At which order in the interaction does each density-matrix bound fail? Fulminic acid (HCNO), (12e, 10o)

The model geometry is linear, with these bond lengths in Å: C–N 1.16; N–O 1.19; C–H 1.07. H is the Coulomb Hamiltonian of 12 electrons in the 10 active orbitals of a ¹A₁ CASSCF/cc-pVDZ solution, with 5 inner orbitals (5 a₁) kept full. The orbitals listed are the canonical Hartree–Fock orbitals of this H. This finite model is defined by its integrals in double precision, and its lower bounds say nothing about the continuum.

Orbitals (C2v labels; main atomic weights):
1 (a₁): σ(N–O); O 2p 52%, N 2p 30%
2 (a₁): σ(C–H); H 1s 39%, C 2s 30%, C 2p 28%
3 (b₁), 4 (b₂): π(C–N, N–O); N 2p 51%, O 2p 35%
5 (b₁), 6 (b₂): mixed π; O 2p 52%, C 2p 40%
7 (b₁), 8 (b₂): π*(C–N, N–O); C 2p 44%, N 2p 41%
9 (a₁): σ*(C–H); H 1s 53%, C 2s 31%
10 (a₁): σ*(N–O); O 2p 37%, N 2s 22%, N 2p 20%

The determinant Φ with occupations |2222220000⟩ lies at −167.6404 hartree. E is H's lowest singlet eigenvalue, in millihartree (mEh) from there, and −E will be called the correlation energy. Now let F be Φ's Fock operator and H(λ) = F + λ(H − F), with integrals again in double precision. E(λ) is its lowest singlet eigenvalue minus ⟨Φ|H(λ)|Φ⟩. How do the lower bounds on E(λ)/λ² depend on λ?

Energy bounds are rounded outwards (lower ones down, upper ones up). The gaps and percentages that follow come from the printed numbers.

⟨H⟩ is linear in the one- and two-electron density matrices (the moments), so its minimum under conditions that every state obeys is a lower bound, here certified in interval arithmetic. The minimizing moments are called the optimum. With annihilators a, occupations n = a†a and their total N, ⟨B†B⟩ ≥ 0 for any linear combination B of monomials aa (D), a†a† (Q) or a†a (G). For aaa (T1) or a†aa (T2), the three-electron terms cancel in ⟨B†B + BB†⟩ ≥ 0. The moments are spin-invariant, and obey the sum rules ⟨X(N − 12)⟩ = ⟨XS_z⟩ = 0 for X = 1 or a†a.

The orbital energies are −955, −805, −675, −675, −393, −393, 284, 284, 551, 825 mEh. As λ → 0, E/λ² tends to the MP2 energy. In it, moving electrons i,j → a,b gives −c(x² + y² − xy)/Δ, with the repulsion integrals x = (i,a|j,b) and y = (i,b|j,a), the rise Δ in orbital energies, and c = 1, 2 or 4 orderings of the indices. The largest terms are:
5,6 → 7,8: (5,7|6,8) = −110 and (5,8|6,7) = −10, so −4×(110² + 10² − 110×10)/1354 = −32.8
3,4 → 7,8: (3,7|4,8) = −85 and (3,8|4,7) = −12, so −4×(85² + 12² − 85×12)/1918 = −13.2
6,6 → 8,8: (6,8|6,8) = 130, so −130²/1354 = −12.5
5,5 → 7,7: (5,7|5,7) = 130, so −130²/1354 = −12.5
1,3 → 7,10: (1,7|3,10) = −21 and (1,10|3,7) = −99, so −4×(21² + 99² − 21×99)/2739 = −11.9
1,4 → 8,10: (1,8|4,10) = 21 and (1,10|4,8) = 99, so −4×(21² + 99² − 21×99)/2739 = −11.9
1,1 → 10,10: (1,10|1,10) = 191, so −191²/3560 = −10.2
From unrounded integrals, all terms add up to −149.78 (uncertified).

Bounds on E/λ², from above by the numerically exact full-CI state Ψ, with each gap as a share of that correlation energy. Pauli caps each spin orbital at one electron, and – was not solved.
λ | weight of Φ | upper | D+Pauli | DQ | DG | DQG | DQG+T1 | DQG+T1+T2
1/32 | 0.99992 | −149.98 | −283491 (188919%) | −720 (380%) | −178.5 (19%) | −159.63 (6.4%) | −153.56 (2.4%) | –
1/16 | 0.99968 | −150.21 | −142673 (94882%) | −715 (376%) | −179.1 (19%) | −159.96 (6.5%) | −153.84 (2.4%) | –
1/8 | 0.9987 | −150.7881 | −72272 (47830%) | −708 (370%) | −180.6 (20%) | −160.78 (6.6%) | −154.54 (2.5%) | −150.7949 (0.0045%)
1/4 | 0.9948 | −152.2904 | −37091 (24255%) | −716 (370%) | −184.1 (21%) | −163.00 (7.0%) | −156.48 (2.8%) | −152.3281 (0.025%)
1/2 | 0.9777 | −156.628 | −19534 (12372%) | −778 (397%) | −193.3 (23%) | −169.43 (8.2%) | −162.48 (3.7%) | −156.857 (0.15%)
1 | 0.890 | −171.266 | −10732 (6166%) | −1851 (981%) | −221.4 (29%) | −191.7 (12%) | −183.69 (7.3%) | −172.864 (0.93%)
2 | 0.129 | −265.03 | −6071 (2191%) | −2173 (720%) | −359.0 (35%) | −307.3 (16%) | −296.9 (12%) | −277.93 (4.9%)
−1/2 | 0.9757 | −154.821 | −31475 (20230%) | −1211 (682%) | −185.5 (20%) | −170.79 (10%) | −162.82 (5.2%) | −155.067 (0.16%)
−1 | 0.310 | −331.15 | −17605 (5216%) | −3693 (1015%) | −615 (86%) | −432.0 (30%) | −361.5 (9.2%) | −336.86 (1.7%)
seconds at λ = 1 | – | – | 0.3 | 0.4 | 0.5 | 0.5 | 1.4 | 9.8

If a gap in E goes as λᵖ, then doubling λ multiplies the gap in E/λ² by 2ᵖ⁻².
conditions | λ | p
D+Pauli | 1/32 to 1/16 | 2 + log₂(142522.79/283341.02) = 1.0
DQ | 1/32 to 1/16 | 2 + log₂(564.79/570.02) = 2.0
DG | 1/32 to 1/16 | 2 + log₂(28.89/28.52) = 2.0
DQG | 1/32 to 1/16 | 2 + log₂(9.75/9.65) = 2.0
DQG+T1 | 1/32 to 1/16 | 2 + log₂(3.63/3.58) = 2.0
DQG+T1+T2 | 1/8 to 1/4 | 2 + log₂(0.0377/0.0068) = 4.5
To judge by these couplings: D+Pauli fails already at first order; DQ, DG, DQG and DQG+T1 get the second-order (MP2) term wrong; DQG+T1+T2 has an error that falls much faster than λ².

An eigenvalue is the least value of a condition's mean square over B with coefficients of norm 1. These are uncertified, like the moments below (– if above −10⁻⁵).
λ | 1/8 | 1/4 | 1/2 | 1 | 2 | −1/2 | −1
G at the DQ optimum | −0.028 | −0.11 | −0.42 | −2.9 | −3.0 | −0.74 | −2.4
T1 at the DQG optimum | −0.00005 | −0.00020 | −0.00094 | −0.0062 | −0.073 | −0.0018 | −0.038
T2 at the DQG optimum | −0.00009 | −0.00040 | −0.0019 | −0.010 | −0.11 | −0.0029 | −0.051

At λ = 1/4, the DQ optimum violates G, for example on orbitals 5, 6 [mixed π] and 7, 8 [π*(C–N, N–O)]. Take B₁ = a†₈↑a₆↑, B₂ = a†₈↓a₆↓ and B₃ = a†₅↑a₇↑.
rounded mean of | Ψ | DQ
B₁†B₁ = n₆↑(1−n₈↑) = n₆↑ − n₆↑n₈↑ | 0.998 | 0.994
B₂†B₂ = n₆↓(1−n₈↓) = n₆↓ − n₆↓n₈↓ | 0.998 | 0.994
B₃†B₃ = (1−n₅↑)n₇↑ = n₇↑ − n₅↑n₇↑ | 0.001 | 0.004
B₁†B₂ = a†₆↑a₈↑a†₈↓a₆↓ = −a†₆↑a†₈↓a₈↑a₆↓ | 0.001 | 0.000
B₁†B₃ = a†₆↑a₈↑a†₅↑a₇↑ = a†₅↑a†₆↑a₈↑a₇↑ | 0.018 | 0.080
B₂†B₃ = a†₆↓a₈↓a†₅↑a₇↑ = a†₅↑a†₆↓a₈↓a₇↑ | 0.020 | 0.074
For B = B₁ + B₂ − 9B₃, the last column gives ⟨B†B⟩ = 0.994 + 0.994 + 81×0.004 + 2×0.000 − 18×0.080 − 18×0.074 = −0.460, against 1.395 in Ψ.

At λ = 1/4, the DQG optimum violates T1, for example on orbitals 1 [σ(N–O)], 2 [σ(C–H)] and 9 [σ*(C–H)]. For B = a₉↑a₂↓a₁↑ (braces are anticommutators), {B†, B} = n₁↑n₂↓n₉↑ + (1−n₁↑)(1−n₂↓)(1−n₉↑) = 1 − n₁↑ − n₂↓ − n₉↑ + n₁↑n₂↓ + n₁↑n₉↑ + n₂↓n₉↑ has the mean 0.00006 in Ψ, but −0.00005 in that optimum.

At λ = 1/4, the DQG optimum violates T2, for example on orbitals 2 [σ(C–H)], 7 [π*(C–N, N–O)], 9 [σ*(C–H)] and 10 [σ*(N–O)]. Take B₁ = a†₇↓a₁₀↑a₂↑ and B₂ = a†₇↓a₉↑a₂↑.
rounded mean of | Ψ | DQG
{B₁†, B₁} = n₂↑(1−n₇↓)n₁₀↑ + (1−n₂↑)n₇↓(1−n₁₀↑) = n₇↓ − n₂↑n₇↓ + n₂↑n₁₀↑ − n₇↓n₁₀↑ | 0.000540 | 0.000566
{B₂†, B₂} = n₂↑(1−n₇↓)n₉↑ + (1−n₂↑)n₇↓(1−n₉↑) | 0.000093 | 0.000006
{B₁†, B₂} = [n₂↑(1−n₇↓) − (1−n₂↑)n₇↓]a†₁₀↑a₉↑ = (n₂↑ − n₇↓)a†₁₀↑a₉↑ | 0.000145 | 0.000191
In the last column the cross term's size exceeds the Cauchy–Schwarz limit √(0.000566×0.000006) = 0.000058. For B = B₁ − 2B₂, ⟨B†B + BB†⟩ = 0.000566 + 4×0.000006 − 4×0.000191 = −0.000174, against 0.000332 in Ψ.

At λ = 2, the DQ optimum violates G, for example on orbitals 2 [σ(C–H)] and 10 [σ*(N–O)]. For B = a†₁₀↑a₂↓, B†B = n₂↓(1−n₁₀↑) = n₂↓ − n₂↓n₁₀↑ has the mean 0.705 in Ψ, but −1.324 in that optimum.

At λ = −1, the DG optimum violates Q, for example on orbitals 1 [σ(N–O)] and 9 [σ*(C–H)]. For B = a†₁↑a†₉↑, B†B = (1−n₁↑)(1−n₉↑) = 1 − n₁↑ − n₉↑ + n₁↑n₉↑ has the mean 0.053 in Ψ, but −0.068 in that optimum.

The DQ gap is 34 times the DG gap with repulsion (λ = 1), and 12 times it with attraction (λ = −1).